Quantum Max Cut on a graph with 7 vertices and 14 edges

On 7 qubits, hᵢⱼ = (1 − SWAPᵢⱼ)/2 projects on a singlet. Bound the top eigenvalue λ of Σ hᵢⱼ over the 14 edges 1–2, 2–3, 2–5, 2–6, 2–7, 3–4, 3–6, 3–7, 4–5, 4–6, 4–7, 5–6, 5–7, 6–7.

Bounds are rounded outwards (lower ones down, upper ones up). Percentages come from the printed bounds, and the share of λ that the matching achieves is rounded down.

Any state's score bounds λ from below. A maximum cut, {1,3,5,7} | {2,4,6}, misses 2–6, 3–7, 4–6, 5–7, and scores 10/2 as a product state. Singlets on the matching 2–7, 3–4, 5–6 leave 1/4 on the other edges, and score 3 + 11/4 = 5.75.

From above, a star of d edges has Σh ≤ (d+1)/2, so the positive parts of 2⟨h⟩ − 1 form a fractional matching. Its dual, yᵢ + yⱼ ≥ 1 with y = 1/2 on every vertex, gives λ ≤ (14 + 3.5)/2 = 8.75.

Squares of Hermitian operators are nonnegative, and expand by h² = h and {hᵢⱼ, hᵢₖ} = (hᵢⱼ + hᵢₖ − hⱼₖ)/2. Images are under the 4 symmetries generated by (6 7) and (3 5).
  (7 − 4h₁₂ − 2(h₂₃ + h₂₅ + h₂₆ + h₂₇))² = 49 − 24h₁₂ − 14(h₂₃ + h₂₅ + h₂₆ + h₂₇) − 4(h₁₃ + h₁₅ + h₁₆ + h₁₇) − 2(h₃₅ + h₃₆ + h₃₇ + h₅₆ + h₅₇ + h₆₇), weight 3
  (6 − 2h₂₃ − 3(h₃₄ + h₃₆ + h₃₇))² = 36 − 11h₂₃ − 15(h₃₄ + h₃₆ + h₃₇) − 3(h₂₄ + h₂₆ + h₂₇) − 4.5(h₄₆ + h₄₇ + h₆₇), weight 2, 2 images
  (2 − (h₃₄ + h₄₅ + h₄₆ + h₄₇))² = 4 − 1.5(h₃₄ + h₄₅ + h₄₆ + h₄₇) − 0.5(h₃₅ + h₃₆ + h₃₇ + h₅₆ + h₅₇ + h₆₇), weight 18
  (6 − 2h₂₆ − 3(h₃₆ + h₄₆ + h₅₆ + h₆₇))² = 36 − 8h₂₆ − 10.5(h₃₆ + h₄₆ + h₅₆ + h₆₇) − 3(h₂₃ + h₂₄ + h₂₅ + h₂₇) − 4.5(h₃₄ + h₃₅ + h₃₇ + h₄₅ + h₄₇ + h₅₇), weight 2, 2 images
The weighted sum is ≥ 0, with constant 3×49 + 2×2×36 + 18×4 + 2×2×36 = 507. Dropping non-edges, each coefficient of −h should reach 75:
  1–2: 3×24 = 72, short by 3
  2–3, 2–5: 3×14 + 2×11 + 2×2×3 = 76
  2–6, 2–7: 3×14 + 3×2×3 + 2×8 = 76
  3–4, 4–5: 2×15 + 18×1.5 + 2×2×4.5 = 75
  3–6, 3–7, 5–6, 5–7: 3×2 + 2×15 + 18×0.5 + 2×10.5 + 2×4.5 = 75
  4–6, 4–7: 3×2×4.5 + 18×1.5 + 2×10.5 = 75
  6–7: 3×2 + 2×2×4.5 + 18×0.5 + 2×2×10.5 = 75
Since h ≤ 1, λ ≤ (507 + 3)/75 = 6.8.

Diagonalization certifies 6.45160 ≤ λ ≤ 6.45161. Measured from the lower end, the stars are 36% off and these squares 5.4%. At level k of a hierarchy, a semidefinite program finds the best sum of squares of degree-k polynomials in Paulis or swaps:
  Pauli level 1 (12 moments): λ ≤ 8.0001, 24% off
  swap level 1 (53 moments): λ ≤ 6.5151, 0.98% off
  Pauli level 2 (53 moments): λ ≤ 6.4808, 0.45% off
  swap level 2 (89 moments, 0.4 s): λ ≤ 6.45161, <0.001% off

Uncertified ⟨h⟩ at swap level 1 (in brackets, one of several top eigenstates, symmetrized), for one edge of each symmetry class: 0.72 (0.66) on 1–2, 0.48 (0.57) on 2–3, 0.33 (0.33) on 2–6, 0.54 (0.65) on 3–4, 0.50 (0.35) on 3–6, 0.38 (0.35) on 4–6, 0.35 (0.61) on 6–7. The relaxation puts 7.704 on the 21 pairs within {1…7}, where a total spin ≥ 1/2 allows (7 − 1)(7 + 3)/8 = 7.5. That constraint alone gives 6.45161, closing over 99% of the gap. Summed before rounding, the relaxation puts 4.170 on 3–4, 3–6, 3–7, 4–5, 4–6, 4–7, 5–6, 5–7, 6–7, whose top eigenvalue is ≈ 4.000. That constraint alone gives 6.4602, closing 86% of the gap.

Total spin 7/2 scores 0. For each lower total spin S, the top eigenvalue, and its bound from swap level 1 with ⟨hS²⟩ = S(S+1)⟨h⟩ imposed:
  S = 5/2, irrep [6,1], dimension 7 − 1 = 6: x/2 ≈ 3.267, where x³ − 12x² + 40x − 28 = 0; bound 3.268
  S = 3/2, irrep [5,2], dimension 21 − 7 = 14: x/2 ≈ 5.483, where x³ − 22x² + 150x − 318 = 0; bound 5.483
  S = 1/2, irrep [4,3], dimension 35 − 21 = 14: x/2 ≈ 6.452, where x³ − 32x² + 336x − 1156 = 0; bound 6.452
Only S = 1/2 has a bound reaching λ.

By the printed squares alone, the matching achieves 5.75/6.8 ≥ 84.5% of λ.